Sums of squares for a spin-½ chain with YIY, XZ, ZX and X terms

Each site n ∈ ℤ has a spin ½, with Pauli matrices Xₙ, Yₙ, Zₙ, and

H = Σₙ [YₙYₙ₊₂ − 0.25 (XₙZₙ₊₁ + ZₙXₙ₊₁) + 0.25 Xₙ].

Bound the ground-state energy per site, e, by writing H as a constant plus squares.

Bounds are rounded outwards (lower ones down, upper ones up), but values after ≈ are rounded to the nearest. Gaps come from the printed numbers, unless stated otherwise.

Term by term, e ≥ −1.75. Anticommuting terms do better, with a term shared among its translates where that helps: (Y₁Y₃ − 0.25Z₁X₂ + 0.25X₁)² = 1.125 and (−0.125X₁Z₂ − 0.125X₂Z₃)² = 0.03125, so e ≥ −√1.125 − √0.03125 ≥ −1.238.

A square A†A has a nonnegative mean, and a Pauli string's lies in [−1, 1]. Write ≃ for equality once summed over translates.
A = 9 + 3X₁ − 3Z₁X₂ + 8Y₁Y₃ has A†A = 163 + 54X₁ − 54Z₁X₂ + 144Y₁Y₃.
B = 9 − 3X₁Z₂ − 3X₂Z₃ + 8Y₂Y₄ has B†B = 163 − 54X₁Z₂ − 54X₂Z₃ + 144Y₂Y₄ ≃ 163 − 108X₁Z₂ + 144Y₁Y₃.
The summand of H is then ≃ (1/216) A†A + (1/432) B†B − 163/144, so e ≥ −163/144 ≈ −1.1319.

A better choice:
C = 12 + 3X₃ − 3X₂Z₃ − 3Z₃X₄ − X₁X₃ + 11Y₃Y₅ has C†C = 293 − 6X₁ + 72X₃ − 72X₂Z₃ − 72Z₃X₄ − 24X₁X₃ + 18X₂X₄ + 264Y₃Y₅ ≃ 293 + 66X₁ − 72X₁Z₂ − 72Z₁X₂ − 6X₁X₃ + 264Y₁Y₃.
D = 5 + X₃ − X₂Z₃ − Z₃X₄ + 5Y₁Y₃ has D†D = 53 + 10X₃ − 10X₂Z₃ − 10Z₃X₄ + 50Y₁Y₃ + 2X₂X₄ ≃ 53 + 10X₁ − 10X₁Z₂ − 10Z₁X₂ + 2X₁X₃ + 50Y₁Y₃.
The summand of H is then ≃ 0.0026 C†C + 0.0062 D†D − 1.0904 + 0.0164 X₁ − 0.0008 X₁Z₂ − 0.0008 Z₁X₂ + 0.0032 X₁X₃ + 0.0036 Y₁Y₃, so e ≥ −1.1152, after subtracting the sizes of the leftover strings.

Matrix-product states of bond dimension χ give e ≤ −1.016 (χ = 2), −1.0323 (χ = 4) and −1.0327 (χ = 8 to 32). From its unrounded means, the best has ⟨C†C⟩ = 19.24 and ⟨D†D⟩ = 2.14. With their weights these contribute 0.0500 + 0.0133 = 0.0633 to its excess of about 0.0825 over −1.1152, and the leftover strings the rest. The best product state found has −1.0167, which puts the correlation energy at about 0.0160. Gaps to −1.0327 below are fractions of that.

A semidefinite program finds the best squares built from all strings, of limited length, in a window of sites, with leftover terms of H bounded by their size:

most factors | most sites spanned | window | strings | e ≥ | gap | time
1 | 1 | 4 | 13 | −1.50001 | 29× | 0.01 s
1 | 1 | 12 | 37 | −1.50001 | 29× | 0.02 s
2 | 2 | 4 | 40 | −1.093 | 377% | 0.02 s
2 | 2 | 10 | 112 | −1.054 | 133% | 0.3 s
2 | 3 | 6 | 100 | −1.045 | 77% | 0.2 s
3 | 3 | 4 | 112 | −1.093 | 377% | 0.1 s
3 | 3 | 6 | 208 | −1.0402 | 47% | 2 s
2 | 3 | 10 | 184 | −1.0389 | 39% | 2 s

So −1.0389 ≤ e ≤ −1.0327. The lower bound comes from the row (2, 3, 10), by a separate certificate that is not printed. The row (2, 3, 6) falls from −1.045 to −1.047 when the squares may not use Yₙ anywhere, −1.046 without Xₙ and −1.046 without Zₙ. Dropping the identity, YₙYₙ₊₂, YₙYₙ₊₁, ZₙYₙ₊₂ or YₙZₙ₊₂ alone widens its unrounded gap by under 5%. Other strings, which it uses no more than these, were not tested.

uncertified mean | best row's optimum | trial state
YₙYₙ₊₂ | −0.954 | −0.964
XₙZₙ₊₁ | 0.097 | 0.070
ZₙXₙ₊₁ | 0.097 | 0.070
Xₙ | −0.143 | −0.135
XₙXₙ₊₂ | 0.078 | 0.044